7 to 35 fermions held together by a power-law potential in two dimensions

N identical fermions move in the two-dimensional continuum at zero total momentum, with H = Σpᵢ²/2m + Σv(rᵢⱼ) over all pairs and v(r) = r^(3/2). Units are ħ = m = 1. They have four spin states. Bound the bottom E of the spectrum when these hold 2 + 2 + 2 + 1, 4 + 4 + 3 + 2, 8 + 6 + 4 + 2 or 15 + 13 + 4 + 3 particles.

Bounds are rounded outwards (lower ones down, upper ones up), with each boson energy in the summary rounded up. Gaps come from the printed numbers.

Pairs. At zero total momentum H is the sum over pairs of ap² + v with a = 2/N (Hall–Post), so an even pair is above that operator's lowest even level, and an odd pair above its lowest odd one. Even pairs outnumber odd ones by at most Σ(column − row) over the Young diagram whose columns are the spin populations.
Stars. H is also half the sum, over each choice of a central particle, of the others moving independently around it in ap² + v with a = 1/(N − 1) (Lévy-Leblond). They must fill its levels by Pauli's rule. Let Fₙ be the sum of the lowest n states; labels such as 1p count the levels within a partial wave. A spin state with n particles then contributes [(N − n)Fₙ + nFₙ₋₁]/2.
Upper bounds come from determinants of oscillator orbitals, the lowest being exp(−r²/2s), filled in the order x, y, xx, xy, …. With Q quanta, their internal kinetic energy is (Q + (N − 1))/2s, and their potential energy is a sum of Talmi integrals Iₖ, the means of v in the densities r²ᵏ exp(−r²/2s). As v is concave in r², any tangent α + λr² lies above it, and that solvable problem bounds E from the same side (envelope theory).

N = 2 + 2 + 2 + 1. At a = 2/7 the even and odd levels are at least 1.101 and 2.042. The diagram gives 6, so on average at least 7.5 of the 21 pairs are odd, and E ≥ 13.5 × 1.101 + 7.5 × 2.042 ≥ 30.17. At a = 1/6 the lowest states are at or above 0.874 (1s) and 1.620 (1p ×2), so E ≥ 7.5 F₂ + 6 F₁ = 7.5 × 2.494 + 6 × 0.874 ≥ 23.94. The determinant has Q = 3 and ⟨H⟩ = 4.5/s + (51/4)I₀ + 6I₁ + (9/4)I₂. At s = 0.319, I₀, I₁, … ≈ 0.6561, 1.148, 1.579, so ⟨H⟩ ≈ 14.11 + 18.81 and E ≤ 32.92. The tangent at r = 0.956 has α ≈ 0.2337 and λ ≈ 0.7671, so E ≤ 21α + 9√(14λ) ≤ 34.41.

N = 4 + 4 + 3 + 2. At a = 2/13 the even and odd levels are at least 0.844 and 1.566. The diagram gives 0, so at least 39 of the 78 pairs are odd, and E ≥ 39 × 0.844 + 39 × 1.566 ≥ 93.9. At a = 1/12 the lowest states are at or above 0.649 (1s), 1.204 (1p ×2) and 1.683 (2s), so E ≥ 9 F₄ + 9 F₃ + 7 F₂ + F₁ = 9 × 4.740 + 9 × 3.057 + 7 × 1.853 + 1 × 0.649 ≥ 83.7. The determinant has Q = 11 and ⟨H⟩ = 11.5/s + (2033/64)I₀ + (517/16)I₁ + (135/32)I₂ + (129/16)I₃ + (105/64)I₄. At s = 0.231, I₀, I₁, … ≈ 0.51502, 0.90129, 1.2393, 1.5491, 1.8395, so ⟨H⟩ ≈ 49.784 + 66.219 and E ≤ 116.1. The tangent at r = 0.923 has α ≈ 0.2217 and λ ≈ 0.7807, so E ≤ 78α + 23√(26λ) ≤ 121.0.

N = 8 + 6 + 4 + 2. At a = 1/10 the even and odd levels are at least 0.702 and 1.302. The diagram gives −30, so at least 110 of the 190 pairs are odd, and E ≥ 80 × 0.702 + 110 × 1.302 ≥ 199.3. At a = 1/19 the lowest states are at or above 0.533 (1s), 0.989 (1p ×2), 1.382 (2s), 1.411 (1d ×2) and 1.778 (2p ×2), so E ≥ 6 F₈ + 4 F₇ + 7 F₆ + 3 F₅ + 8 F₄ + 2 F₃ + 9 F₂ + F₁ = 6 × 10.271 + 4 × 8.493 + 7 × 6.715 + 3 × 5.304 + 8 × 3.893 + 2 × 2.511 + 9 × 1.522 + 1 × 0.533 ≥ 208.9. The determinant has Q = 27 and ⟨H⟩ = 23/s + (1779/32)I₀ + (5509/64)I₁ − (313/16)I₂ + (2225/32)I₃ − (725/32)I₄ + (1345/64)I₅. At s = 0.187, I₀, I₁, … ≈ 0.43954, 0.76920, 1.0576, 1.3221, 1.5699, 1.8054, so ⟨H⟩ ≈ 123.0 + 164.3 and E ≤ 287.3. The tangent at r = 0.932 has α ≈ 0.2249 and λ ≈ 0.7769, so E ≤ 190α + 46√(40λ) ≤ 299.2.

N = 15 + 13 + 4 + 3. At a = 2/35 the even and odd levels are at least 0.552 and 1.024. The diagram gives −162, so on average at least 378.5 of the 595 pairs are odd, and E ≥ 216.5 × 0.552 + 378.5 × 1.024 ≥ 507.0. At a = 1/34 the lowest states are at or above 0.415 (1s), 0.770 (1p ×2), 1.077 (2s), 1.100 (1d ×2), 1.385 (2p ×2), 1.413 (1f ×2), 1.671 (3s), 1.686 (2d ×2) and 1.716 (1g ×2), so E ≥ 10 F₁₅ + 7.5 F₁₄ + 11 F₁₃ + 6.5 F₁₂ + 15.5 F₄ + 18 F₃ + 1.5 F₂ = 10 × 19.303 + 7.5 × 17.587 + 11 × 15.871 + 6.5 × 14.185 + 15.5 × 3.032 + 18 × 1.955 + 1.5 × 1.185 ≥ 675.6. The determinant has Q = 78 and ⟨H⟩ ≈ 56/s + 2278.7 s^(3/4). At s = 0.142, ⟨H⟩ ≈ 394.4 + 527.1 and E ≤ 921.5. The tangent at r = 0.946 has α ≈ 0.2300 and λ ≈ 0.7711, so E ≤ 595α + 112√(70λ) ≤ 959.8.

Summary. The first bound puts every pair in the even level. The gap is between the best lower bound and the upper one, relative to the trial state's kinetic energy.
N | no Pauli rule | parity | stars | upper bound | gap
2 + 2 + 2 + 1 | 23.12 | 30.17 | 23.94 | 32.92 | 19% (parity)
4 + 4 + 3 + 2 | 65.8 | 93.9 | 83.7 | 116.1 | 45% (parity)
8 + 6 + 4 + 2 | 133.3 | 199.3 | 208.9 | 287.3 | 64% (stars)
15 + 13 + 4 + 3 | 328.4 | 507.0 | 675.6 | 921.5 | 62% (stars)
Subtracting the energy of a Gaussian state of as many bosons proves that antisymmetry costs at least 30.17 − 23.16 = 7.01 for N = 7, 93.9 − 66.0 = 27.9 for N = 13, 208.9 − 133.7 = 75.2 for N = 20 and 675.6 − 329.2 = 346.4 for N = 35.